Hydrogen in a spherical cavity with a screening cloud: Temple and Lehmann bounds

In atomic units, H = −½∇² − 1/r + 0.5 − (1/54)r² acts in the 3D continuum region r < 3, with ψ = 0 at r = 3. The terms after the first two are the potential of a uniform cloud of charge −1 that fills the ball. Enclose E, the lowest level with ℓ = 1. Levels are counted within that sector.

Bounds, including intermediate ones, are rounded outwards (lower ones down, upper ones up). Gaps and percentages come from the printed numbers.

If E < ρ ≤ E₂, the second level, then (H − E)(H − ρ) ≥ 0. That gives Temple's E ≥ ⟨H⟩ − variance/(ρ − ⟨H⟩) whenever ⟨H⟩ < ρ. The terms 0.5 − (1/54)r² are at least 1/3. Removing the wall at r = 3 lowers every level, to the Coulomb level n = 1 + 2 = 3, so E₂ ≥ −1²/(2·3²) + 1/3 ≥ 0.2777. A share 0.19 of the kinetic energy holds −1/r above its level n = 2, −0.125/0.19. The other 0.81 sees the empty cavity, whose second level exceeds 3.315, so E₂ ≥ 0.81·3.315 − 0.125/0.19 + 1/3 ≥ 2.360. The tangent 1/r ≤ (5/8)/r² + 2/5 turns the empty cavity's Bessel order 3/2 into 1. That function's second positive zero exceeds 7.015, so E₂ ≥ 7.015²/18 − 2/5 + 1/3 ≥ 2.667. Rounding down, take ρ = 2.6.

Put r = 3x and write the radial function as r f(x). On 0 < x < 1,
  Hf = [−x f″ − 4f′ − (6 − 9x + 3x³)f]/(18x).
The measure is x⁴ dx, and f needs f(1) = 0. The first three basis functions are
  f₁ = 1 − x,  Hf₁ = −(1/9)/x + 5/6 − ½x − (1/6)x² + (1/6)x³
  f₂ = x − x²,  Hf₂ = −(2/9)/x + 2/9 + (5/6)x − ½x² − (1/6)x³ + (1/6)x⁴
  f₃ = x² − x³,  Hf₃ = −5/9 + (2/3)x + (5/6)x² − ½x³ − (1/6)x⁴ + (1/6)x⁵
i, j | ⟨fᵢ, fⱼ⟩ | ⟨fᵢ, Hfⱼ⟩ | ⟨Hfᵢ, Hfⱼ⟩
1, 1 | 1/105 | 73/7560 | 751/53460
1, 2 | 1/168 | 17/2520 | 41233/2993760
2, 2 | 1/252 | 19/3465 | 34949/2162160
1, 3 | 1/252 | 103/20790 | 261631/19459440
2, 3 | 1/360 | 739/166320 | 222617/12972960
3, 3 | 1/495 | 4171/1081080 | 188017/9729720

Alone, f₁ has ⟨H⟩ = 73/72 ≈ 1.014 and variance 0.4471. Subtracting 0.4471/1.586 ≈ 0.282 gives E ≥ 0.732.
The 2×2 secular equation 495ε² − 2144ε + 1559 = 0 has roots 0.92446 and 3.4069 (rounded up), so E ≤ 0.92446. Lehmann's vector, which maximizes the Temple bound, is near
  f = 25f₁ − 17f₂ = 25 − 42x + 17x²,
  Hf = 1/x + 307/18 − (80/3)x + (13/3)x² + 7x³ − (17/6)x⁴,
with ⟨H⟩ = 156809/169620 ≈ 0.9244723 and variance 5.1843e-4. Subtracting 5.1843e-4/1.6755 ≈ 0.0003094 gives E ≥ 0.924162.
The 3×3 secular equation ε³ − 11.55012ε² + 32.67463ε − 21.12529 ≈ 0 has roots 0.92446, 2.9946 and 7.6312 (rounded up), so E ≤ 0.92446. Lehmann's vector is near
  f = 21f₁ − 13f₂ − f₃ = 21 − 34x + 12x² + x³,
  Hf = (5/9)/x + 91/6 − 22x + (13/6)x² + (37/6)x³ − 2x⁴ − (1/6)x⁵,
with ⟨H⟩ ≈ 0.924609 and variance 7.217e-4. Subtracting 7.217e-4/1.675 ≈ 0.000431 gives E ≥ 0.924178.

More polynomials close the gap, which is given relative to Δ = E₂ − E ≈ 2.03:
functions | Ritz upper | Temple with Ritz's vector | Lehmann lower | gap/Δ | seconds
1 | 1.02 | 0.73 | 0.73 | 0.14 | 0.002
2 | 0.92446 | 0.92407 | 0.92419 | 1.3e-4 | 0.002
3 | 0.92446 | 0.92392 | 0.92421 | 1.2e-4 | 0.004
4 | 0.924410062 | 0.924410008 | 0.924410030 | 1.6e-8 | 0.005

The lower bound that each floor gives, with three functions (the last is min Hψ/ψ for a polynomial with one node):
floor | ρ | Lehmann
free atom | 0.2777 | no bound
shared kinetic energy | 2.36 | 0.924150
inverse-square tangent | 2.667 | 0.924229
local energy | 2.95 | 0.924329
At ρ = 2.6, raising the lower bound from 0.92421 to 0.924410030 closes 80% of the 3-function gap.

Local-energy bounds on the same level with ∂ψ/∂r = −σψ at r = 3:
σ | lower | upper
0 | 0.1858 | 0.1859
0.3 | 0.3329 | 0.3330
3 | 0.7511 | 0.7512
∞ (ψ = 0) | 0.9244 | 0.9245